Is there a gap in a chain of 4 species with biased exchange?

Each site of an infinite chain has the states |0⟩, |1⟩, |2⟩, |3⟩, and H = Σhᵢ, where hᵢ acts on 2 consecutive sites as P₁ + P₂ + P₃ + 3P₄ + 2P₅ + 3P₆ + (1/4)P₇, with orthogonal projectors on
P₁: |01⟩ − 2|10⟩
P₂: 3|02⟩ − |20⟩
P₃: |03⟩ − 2|30⟩
P₄: 3|12⟩ − |21⟩
P₅: 2|13⟩ − |31⟩
P₆: |23⟩ − 2|32⟩
P₇: the span of |11⟩, |22⟩, |33⟩
Bound Δ, the infimum of the positive spectrum over all finite defects and domain walls between zero-energy states.

All bounds are rounded outwards (lower ones down, upper ones up). The percentage width comes from the printed bounds, as does the percentage after “at least”, which is rounded down.

The moves conserve the counts N(1), N(2) and N(3). Up to period 3, the repeating pattern on which no term acts is 0.

Upper bounds. H maps a finite defect in such patterns only to other shapes and positions of it, and any positive level among these is at least Δ (z is the Bloch phase per step, tried at ±1). A search of hundreds of defects for low levels gave these examples:
- …000 2 000… only hops, in steps of 1. On it 10H = 10 − 3z − 3z⁻¹. At z = 1 this is 2/5.
- …000 1 000… only hops, in steps of 1. On it 5H = 5 − 2z − 2z⁻¹. At z = 1 this is 1/5.

On 3 sites, h₁+h₂ splits the strings on which it acts into connected classes. Those with the lowest nonzero levels are:
001 010 100 (and 1 more with this spectrum): [[1,−2,0], [−2,5,−2], [0,−2,4]]/5, eigenvalues 0, 3/5, 7/5
011 101 110 (and 1 more with this spectrum): [[9,−8,0], [−8,20,−8], [0,−8,21]]/20, characteristic polynomial 400x³ − 1000x² + 661x − 93, eigenvalues 0.192, 0.804, 1.50
022 202 220: [[23,−6,0], [−6,20,−6], [0,−6,7]]/20, characteristic polynomial 400x³ − 1000x² + 689x − 107, eigenvalues 0.219, 0.863, 1.42
111 (and 2 more with this spectrum): 1/2
112 121 211 (and 1 more with this spectrum): [[59,−18,0], [−18,60,−18], [0,−18,11]]/20, characteristic polynomial 400x³ − 2600x² + 4201x − 813, eigenvalues 0.223, 2.27, 4.00
113 131 311 (and 1 more with this spectrum): [[37,−16,0], [−16,40,−16], [0,−16,13]]/20, characteristic polynomial 400x³ − 1800x² + 1969x − 322, eigenvalues 0.198, 1.41, 2.90
223 232 322 (and 1 more with this spectrum): [[17,−24,0], [−24,60,−24], [0,−24,53]]/20, characteristic polynomial 400x³ − 2600x² + 3949x − 687, eigenvalues 0.199, 2.01, 4.29

A short certificate, checked exactly, is M = {h₁,h₂} + ΣᵢΣ_P aᵢ(P) g(P) Pᵢ ≥ 0, where h = Σg(P) P:
projector | g | a₁, a₂ | g − Σa
P₁, P₃ | 1 | 0.6, 0.35 | 0.05
P₂ | 1 | 0.5, 0.45 | 0.05
P₄ | 3 | 1.5, 1.45 | 0.05
P₅ | 2 | 1, 0.95 | 0.05
P₆ | 3 | 1.47, 1.48 | 0.05
P₇ | 1/4 | 0.1, 0.1 | 0.05
The anticommutators have total weight 1 at distance 1, as in H², and farther terms commute and have products ≥ 0. So the translates of M add up to at most H² − 0.05H, and Δ ≥ 0.05.

Lower bounds. Let εₘ be the least nonzero level of m consecutive terms with open ends. Terms more than 1 apart commute, so their products are ≥ 0, and ‖h‖ ≤ 3. Squaring the block and adding its translates, as Knabe did, then gives Δ ≥ (mεₘ − 3)/(m − 1), which no length below makes positive. More flexibly, a semidefinite program makes Σᵢⱼhᵢhⱼ/(m − |i − j|) − γΣhᵢ/m + Y⊗1 − 1⊗Y ≥ 0 on the block, where Y acts on the excited states of m − 1 terms, within each class of strings that they connect. Over all translates Y cancels and only distant products are missing, so H² ≥ γH and Δ ≥ γ.
m | largest matrix | εₘ ≥ | in the class of | unknowns in Y | γ | seconds
2 | 6 | 0.1923 | 011 | 9 | 0.113 | 0.09
3 | 24 | 0.1560 | 0133 | 126 | 0.199999 | 0.2
4 | 60 | 0.1425 | 00133 | – | not run | 0.09
5 | 180 | 0.1375 | 000133 | – | not run | 0.3

What mattered at m = 3. Each version of that inequality is limited by a worst block state (uncertified), whose products at distance 0, 1, … add up to about the best γ, in units of its energy. With Y = 0 it has 15, 74, 11% of its energy on successive terms, whereas Y forces equal shares.
version | % of its energy in the leading parts of h | products by distance | γ
Y = 0 | P₇: 86, P₃: 9, P₅: 4, P₁: 1 | 0.3962, −0.3381, 0.0013 | 0.0595
no products beyond distance 1 | P₃: 51, P₁: 49 | 1.000, −0.800 | 0.199999
full | P₁: 53, P₃: 47 | 1.000, −0.800, ≈0 | 0.199999

So 0.199999 ≤ Δ ≤ 1/5, a width of under 0.001% of the upper bound. The level ε₅ ≤ 0.1376, with 1, 4, 16, 71, 8% of its energy on successive terms, lies at least 31% below Δ: the ends put it inside the bulk gap.